Ground-state bootstrap of an anharmonic well in a magnetic field

A spinless particle of unit mass and charge moves in ℝ², with ħ = 1, in a uniform field B = 3 across the plane. H = ½(p − A)² + V, with A = ½B(−y, x) and
  V = −0.5(x² + y²) + (x² + y²)² − 0.25x²y² + 0.25x.
Bound the ground energy E₀ on both sides.

Bounds, including those on V and trial energies, are rounded outwards (lower ones down, upper ones up). Widths, growth factors and percentages come from the printed numbers, and keep two significant digits.

Expanded,
  H = 0.5p_x² + 0.5p_y² − 1.5xp_y + 1.5yp_x + x⁴ + 1.75x²y² + y⁴ + 0.625x² + 0.625y² + 0.25x.
Means are averaged over the symmetry y → −y with complex conjugation. The equations of motion are
  i[H, x] = p_x + 1.5y
  i[H, y] = p_y − 1.5x
  i[H, p_x] = 1.5p_y − 4x³ − 3.5xy² − 1.25x − 0.25
  i[H, p_y] = −1.5p_x − 3.5x²y − 4y³ − 1.25y
and stationarity gives
  O = y: ⟨p_y⟩ − 1.5⟨x⟩ = 0
  O = p_x: 1.5⟨p_y⟩ − 4⟨x³⟩ − 3.5⟨xy²⟩ − 1.25⟨x⟩ − 0.25 = 0
  O = xy: ⟨xp_y⟩ + ⟨yp_x⟩ − 1.5⟨x²⟩ + 1.5⟨y²⟩ = 0
  O = xp_x: ⟨p_x²⟩ + 1.5⟨xp_y⟩ + 1.5⟨yp_x⟩ − 4⟨x⁴⟩ − 3.5⟨x²y²⟩ − 1.25⟨x²⟩ − 0.25⟨x⟩ = 0
  O = yp_y: ⟨p_y²⟩ − 1.5⟨xp_y⟩ − 1.5⟨yp_x⟩ − 3.5⟨x²y²⟩ − 4⟨y⁴⟩ − 1.25⟨y²⟩ = 0
No operator lowers the ground energy, so ⟨O†[H, O]⟩ ≥ 0:
  O = x − iy: −⟨xp_y⟩ + ⟨yp_x⟩ + 1.5⟨x²⟩ + 1.5⟨y²⟩ + 1 ≥ 0
  O = p_x + ip_y: −1.5⟨p_x²⟩ − 1.5⟨p_y²⟩ + 4⟨x³p_y⟩ − 3.5⟨x²yp_x⟩ + 3.5⟨xy²p_y⟩ − 4⟨y³p_x⟩ + 1.25⟨xp_y⟩ − 1.25⟨yp_x⟩ + 0.25⟨p_y⟩ + 7.75⟨x²⟩ + 7.75⟨y²⟩ + 1.25 ≥ 0
  O = p_x − ip_y: 1.5⟨p_x²⟩ + 1.5⟨p_y²⟩ − 4⟨x³p_y⟩ + 3.5⟨x²yp_x⟩ − 3.5⟨xy²p_y⟩ + 4⟨y³p_x⟩ − 1.25⟨xp_y⟩ + 1.25⟨yp_x⟩ − 0.25⟨p_y⟩ + 7.75⟨x²⟩ + 7.75⟨y²⟩ + 1.25 ≥ 0
  O = p_x − ix: −⟨p_x²⟩ + 1.5⟨xp_y⟩ − 1.5⟨yp_x⟩ − 4⟨x⁴⟩ − 3.5⟨x²y²⟩ + 4.75⟨x²⟩ + 1.75⟨y²⟩ − 0.25⟨x⟩ + 1.125 ≥ 0
  O = p_y − iy: −⟨p_y²⟩ + 1.5⟨xp_y⟩ − 1.5⟨yp_x⟩ − 3.5⟨x²y²⟩ − 4⟨y⁴⟩ + 1.75⟨x²⟩ + 4.75⟨y²⟩ + 1.125 ≥ 0
Products of x and p are Weyl-ordered.

The lowest Landau level and V ≥ −0.201, which a sum of squares proves, give E₀ ≥ 1.299. With mixed moments, H equals 1.5 + v†Gv, where the positive pivots of G's Gaussian elimination show that it is a sum of squares:
  v = (p_y, ip_x, y², x², iy, x, 1), G = [0.5, −0.41, 0, 0, −0.911, −0.75, 0; −0.41, 0.5, −0.073, −0.083, 0.75, 0.905, 0.066; 0, −0.073, 1, 0.875, −0.002, 0, −0.52; 0, −0.083, 0.875, 1, −0.002, 0, −0.52; −0.911, 0.75, −0.002, −0.002, 1.665, 1.37, 0.002; −0.75, 0.905, 0, 0, 1.37, 1.665, 0.042; 0, 0.066, −0.52, −0.52, 0.002, 0.042, 0.316], pivots ≈ 0.50, 0.16, 0.97, 0.23, 0.0051, 0.0035, 0.024
So E₀ ≥ 1.5.

By themselves, squares O†O with O above weight 2 add nothing, since their leading terms can't cancel. They count in the rows that impose both ⟨O†O⟩ ≥ 0 and ⟨O†[H, O]⟩ ≥ 0. The weights are 1 for x and y and 2 for each momentum. The table has the least and greatest ⟨H⟩ that the constraints allow, for all O up to a weight, from exactly checked semidefinite duals. The width between them is relative to E₀ − min V ≈ 1.96.

constraints | free moments | lower | upper | width | seconds
squares only | 16 | 1.52 | none | — | 0.02
both, weight 2 | 13 | 1.52 | 2.11 | 0.30 | 0.03
both, weight 3 | 27 | 1.7548 | 1.783 | 0.014 | 0.09
both, weight 4 | 43 | 1.7564924 | 1.756572 | 4.1×10⁻⁵ | 0.4
both, weight 5 | 70 | 1.75649839 | 1.75649854 | 7.7×10⁻⁸ | 2

A trial state with 46 oscillator states a mode gives E₀ ≤ 1.75649840. With constraints left out at weight 4, each bound's distance from the opposite end of the best interval, [1.75649839, 1.75649840], grows by the factor in brackets:

restriction | lower | upper
momenta appear in no product | 1.725 (×5200) | 2.11 (×4800)
no product of two momenta | 1.756449 (×8.2) | 1.75673 (×3.1)
no O above weight 2 mixes variables | 1.7524 (×680) | 1.7663 (×130)
⟨O†[H, O]⟩ ≥ 0 only to weight 3, stationarity kept | 1.7549 (×270) | 1.783 (×360)
⟨O†O⟩ only to weight 3 | 1.75623 (×45) | 1.7611 (×63)

With ⟨H⟩ at most the trial state's energy, the constraints bound other means, beside uncertified values.

mean of | certified at weight 4 | an optimum with squares only
L = xp_y − yp_x | [0.01731, 0.01735] | 0.0091
x² + y² | [0.47570, 0.47574] | 0.55
x | [−0.10701, −0.10694] | −0.077
x² − y² | [0.008928, 0.009022] | 0 within 10⁻⁴
(x² + y²)² | [0.42264, 0.42268] | 0.31

The trial states (x + iy)ᵐ exp(−(x² + y²)/4v) have energies
  m = 0: 0.25/v + 1.25v + 7.75v² ≤ 1.785 at v = 0.23
  m = 1: 0.5/v − 1.5 + 2.5v + 23.25v² ≤ 2.430 at v = 0.2
At B = 0, weight 4 and a trial state put the ground energy in [1.175854, 1.175878], so the diamagnetic shift is in [0.5806203, 0.5806444]. Keeping the zero-field state adds B²⟨x² + y²⟩/8 ≈ 0.6578, which is 13% above the shift's upper bound. In other fields, at weight 4:

B | E₀ | ⟨xp_y − yp_x⟩
1.5 | [1.33339, 1.33380] | [0.0060, 0.0064]
4.5 | [2.344054, 2.344067] | [0.0421, 0.0422]
6 | [3.013784, 3.013787] | [0.0959, 0.0961]